Quantum bond vibrations in a C₂₀H₁₄ skeleton with three six-membered rings and one eight-membered ring

In a Su–Schrieffer–Heeger model without Coulomb terms, 20 π electrons in all, each of spin ½, move on 20 carbon atoms, bonded along 1–2–3–4–5–6–7–8–9–10–11–12–13–14–15–16–11, 1–20–19–18–3, 7–12, 8–17–18. The one-electron matrix h has −t on each of the 23 bonds, and each t is the coordinate of its own untruncated oscillator, with the potential (t − 1)²/κ and the quantum ω. In units of an unstrained bond's hopping, κ = 1 and ω = 0.2. Enclose the ground energy E, counted from the free oscillators' zero-point energy.

Bounds are rounded outwards (lower ones down, upper ones up), and both terms of a bond's energy are rounded so as to lower it. The tables' gaps come from the printed numbers.

At t = 1, det(x + h) = (x − 1)²(x + 1)²(x¹⁶ − 21x¹⁴ + 178x¹² − 785x¹⁰ + 1931x⁸ − 2615x⁶ + 1757x⁴ − 422x² + 1). The occupied Hückel levels are −2.449, −2.222, −1.806, −1.640, −1.367, −1.324, −1.000, −1.000, −0.701, −0.049, which before rounding give −27.115. A Lewis structure that doubles 1–20, 2–3, 4–5, 6–7, 8–17, 9–10, 11–16, 12–13, 14–15, 18–19, at t = 2, gives E ≤ −10·3 = −30.

At any geometry the electrons' energy is at least −tr|X|, with X = h − μ, and tr|X| ≤ tr(A + XA⁻¹X)/2 for every matrix A > 0. That is quadratic in the t's, so H lies above a set of softened harmonic oscillators. For μ = 0 and a diagonal A, each atom adds −A/2. A bond gains −ct², with c the mean of 1/A on its two atoms, and its ground energy is −c/(1 − κc) + (ω/2)(√(1 − κc) − 1).
A = 2.5, as in McClelland's bound, gives E ≥ −20·1.25 − 23(0.6667 + 0.0226) = −40.8539. Better, take A = 2.4 on the 14 atoms with two bonds and 2.8 on the six atoms with three bonds:
nine bonds of type 2–2: c = 5/12, 1 − κc = 7/12, energy −0.7143 − 0.0237
ten bonds of type 2–3: c = 65/168, 1 − κc = 103/168, energy −0.6311 − 0.0217
four bonds of type 3–3: c = 5/14, 1 − κc = 9/14, energy −0.5556 − 0.0199
So E ≥ −(14·2.4 + 6·2.8)/2 − 9·0.738 − 10·0.6528 − 4·0.5755 = −40.672.

From above, relaxing the bonds to t = 1 + κp, with p the bond order, moves the levels to −3.79, −3.52, −2.92, −2.67, −2.19, −2.10, −1.62, −1.59, −1.30, −0.47, at an elastic cost of 8.692. From the unrounded levels, that determinant gives E ≤ −35.644, and mixing in states with one phonon and one electron–hole pair gives E ≤ −35.816 (30 ms). The unrounded levels' HOMO–LUMO gap goes from 0.098 to 0.948. The tables give upper minus lower bound relative to the upper bound's gain over Hückel, here 8.701. The choice A = |X|, with μ at the Fermi level, makes the inequality exact at one geometry. At the relaxed one its diagonal is 2.19, 2.16, 2.41, 2.06, 2.16, 1.99, 2.38, 2.42, 2.14, 2.13, 2.45, 2.43, 2.16, 2.20, 2.20, 2.15, 1.94, 2.44, 2.14, 2.20. The first two rows are worked above, and the last bound is a separate certificate with a full matrix A.
A | E ≥ | gap
a number | −40.8539 | 58%
by number of bonds | −40.672 | 56%
|X| with every t ≈ 1.59 | no bound: the oscillators are unstable | undefined
|X| at the relaxed geometry | no bound: the oscillators are unstable | undefined
optimized (10 ms) | −36.568 | 8.6%

The optimized A leaves frequencies of 0.24 to 0.80 times ω. Against the determinant it loses 0.924, 7.1% of that in the potential's minimum and 92.9% in zero-point energy, while the phonon admixture gains 0.172. Uncertified:
bonds | Hückel p | relaxed t | mean t in the lower bound
1–2 | 0.61 | 1.63 | 1.66
1–20 | 0.69 | 1.69 | 1.62
2–3 | 0.66 | 1.68 | 1.61
3–4 | 0.37 | 1.29 | 1.42
3–18 | 0.55 | 1.58 | 1.50
4–5 | 0.81 | 1.89 | 1.73
5–6 | 0.47 | 1.35 | 1.52
6–7 | 0.72 | 1.83 | 1.64
7–8 | 0.38 | 1.30 | 1.41
7–12 | 0.43 | 1.35 | 1.42
8–9 | 0.48 | 1.37 | 1.45
8–17 | 0.72 | 1.83 | 1.65
9–10 | 0.79 | 1.87 | 1.79
10–11 | 0.46 | 1.36 | 1.44
11–12 | 0.55 | 1.59 | 1.55
11–16 | 0.60 | 1.62 | 1.58
12–13 | 0.61 | 1.63 | 1.58
13–14 | 0.67 | 1.68 | 1.69
14–15 | 0.65 | 1.64 | 1.60
15–16 | 0.68 | 1.68 | 1.69
17–18 | 0.40 | 1.32 | 1.46
18–19 | 0.65 | 1.67 | 1.59
19–20 | 0.62 | 1.63 | 1.67

one change | range of relaxed t | E ≥, relaxed A | E ≥, optimized A | E ≤ | gap
ω = 0.03 | as above | unstable | −35.806 | −35.672 | 1.6%
ω = 0.3 | as above | unstable | −36.985 | −35.891 | 12%
ω = 0.5 | as above | unstable | −37.766 | −36.024 | 20%
ω = 1 | as above | unstable | −39.526 | −36.292 | 35%
κ = 0.1 | 1.04 to 1.08 | −28.191 | −28.148 | −27.980 | 19%
κ = 0.2 | 1.07 to 1.17 | −29.192 | −29.121 | −28.846 | 16%
κ = 0.3 | 1.10 to 1.25 | −30.158 | −30.074 | −29.712 | 14%
κ = 1.2 | 1.33 to 2.08 | unstable | −38.404 | −37.577 | 7.9%
κ = 1.5 | 1.39 to 2.37 | unstable | −41.161 | −40.235 | 7.1%